A strict-correlation bound on the ground state of four electrons hopping on 10 sites of a honeycomb lattice

A finite lattice model has four spin-½ electrons, at most two per site. Along two unit vectors at 60°, the sites are A (3,0), B (1,1), C (2,1), D (0,2), E (2,2), F (0,3), G (1,3), H (3,3), J (1,4), K (2,4):

      A
   B C
  D   E
   F G   H
      J K

The Coulomb pair energy 60/r is rounded to w = 60, 35, 30, 23, 20, 17, 17 at squared distances r² = 1, 3, 4, 7, 9, 12, 13. A pair on one site has w = 90. An attraction −w to J (−90 on the site itself) gives the rounded site energies v = A −17, B −20, C −23, D −23, E −35, F −35, G −60, H −35, J −90, K −60. With n_i counting the particles on site i, the Hamiltonian is Ĥ = T + Σ v_i n_i + W, where W is the total repulsion and T hops with amplitude −t = −20 along the bonds AC, BC, BD, CE, DF, EG, FG, GJ, HK, JK. E₀ is its lowest eigenvalue.

Bounds are rounded outwards (lower ones down, upper ones up). Gaps come from the printed numbers.

The pair energies are
   A  B  C  D  E  F  G  H  J  K
A 90 35 60 23 35 20 23 20 17 17
B    90 60 60 35 35 30 17 20 17
C       90 35 60 30 35 23 23 20
D          90 30 60 35 17 23 17
E             90 35 60 35 35 30
F                90 60 20 35 23
G                   90 30 60 35
H                      90 35 60
J                         90 60
K                            90

Upper bounds. Without hopping, the best configuration (list of occupied sites) is ADJK, with repulsion 23 + 17 + 17 + 23 + 17 + 60 = 157 and site energy −190, so E₀ ≤ −33. A trial vector from diagonalizing 2025 states of least |S_z| gives E₀ ≤ −136.48, with ⟨n⟩ = A 0.31, B 0.29, C 0.42, D 0.40, E 0.15, F 0.31, G 0.28, H 0.22, J 0.97, K 0.66 (rounding makes them total 4.01). Gaps are relative to the 103.48 that hopping gains.

Lower bounds. For any potential u, Ĥ = (T + Σ (v_i + u_i) n_i) + (W − Σ u_i n_i). The first part describes free fermions, and is at least the sum of its lowest filled levels, which are rounded down here. The second is classical, and is at least its minimum over the 615 configurations.
1. Take u = 0. The filled levels sum to −2·109.57 − 2·77.94 = −375.02. The classical minimum is 135, at ADHJ. So E₀ ≥ −240.02 (gap 100%).
2. Take u = −v, which leaves bare hopping. The filled levels sum to −2·44.18 − 2·32.58 = −153.52. The classical minimum is 157 − 190 = −33, at ADJK. So E₀ ≥ −186.52 (gap 48%).
3. Take the mean field of the trial occupations, Σ_{j≠i} w_ij ⟨n_j⟩ + 45⟨n_i⟩, rounded and shifted: u = (0, 23, 29, 18, 45, 33, 64, 22, 45, 39). The filled levels sum to −2·63.83 − 2·40.70 = −209.06. The classical minimum is 177 − 150 = 27, at CDGK. So E₀ ≥ −182.06 (gap 44%).
4. Maximize over u, which is Kohn–Sham theory with the strictly correlated functional, and round: u = (0, 15, 21, 13, 38, 26, 58, 17, 65, 42). The filled levels sum to −2·54.28 − 2·45.46 = −199.48. The classical minimum is 150 − 113 = 37, at ADGK (tied with ADJK, BEJK, BGHJ, CDJK, CFHJ, CFJK and DEJK). So E₀ ≥ −162.48 (gap 25%).

Before u is rounded, mixtures of the free ground states and of the classical minima share one density, A 0.20, B 0.36, C 0.43, D 0.35, E 0.18, F 0.28, G 0.36, H 0.28, J 0.83, K 0.72 (uncertified; rounding makes them total 3.99). The determinant of the filled levels is itself a trial state, with energy at most −123.1. The gap of 26.00 has two sources: the trial vector lies 8.70 above step 4's sum of levels and 17.30 above its classical minimum. Eight of the vector's likeliest configurations are
configuration | repulsion W | Σu | W − Σu above its minimum | probability
CDJK | 35 + 23 + 20 + 23 + 17 + 60 = 178 | 141 | 0 | 0.062
CFJK | 30 + 23 + 20 + 35 + 23 + 60 = 191 | 154 | 0 | 0.053
ADJK | 23 + 17 + 17 + 23 + 17 + 60 = 157 | 120 | 0 | 0.047
AFJK | 20 + 17 + 17 + 35 + 23 + 60 = 172 | 133 | 2 | 0.037
CDJJ | 35 + 23 + 23 + 23 + 23 + 90 = 217 | 164 | 16 | 0.027
ADJJ | 23 + 17 + 17 + 23 + 23 + 90 = 193 | 143 | 13 | 0.023
DEJK | 30 + 23 + 17 + 35 + 30 + 60 = 195 | 158 | 0 | 0.022
BFJK | 35 + 20 + 17 + 35 + 23 + 60 = 190 | 148 | 5 | 0.022

Changing the hopping, with u optimized anew and each gap relative to that hopping's gain:
t | E₀ ≥, with u = 0 | E₀ ≥, best u | E₀ ≤ | gap
1 | −165.3 | −36.12 | −34.12 | 179%
3 | −167.4 | −45.25 | −40.04 | 74%
10 | −188.3 | −90.03 | −73.04 | 42%
20 | −240.1 | −162.48 | −136.48 | 25%
30 | −303.9 | −237.01 | −206.77 | 17%
100 | −820.8 | −767.36 | −730.29 | 5.3%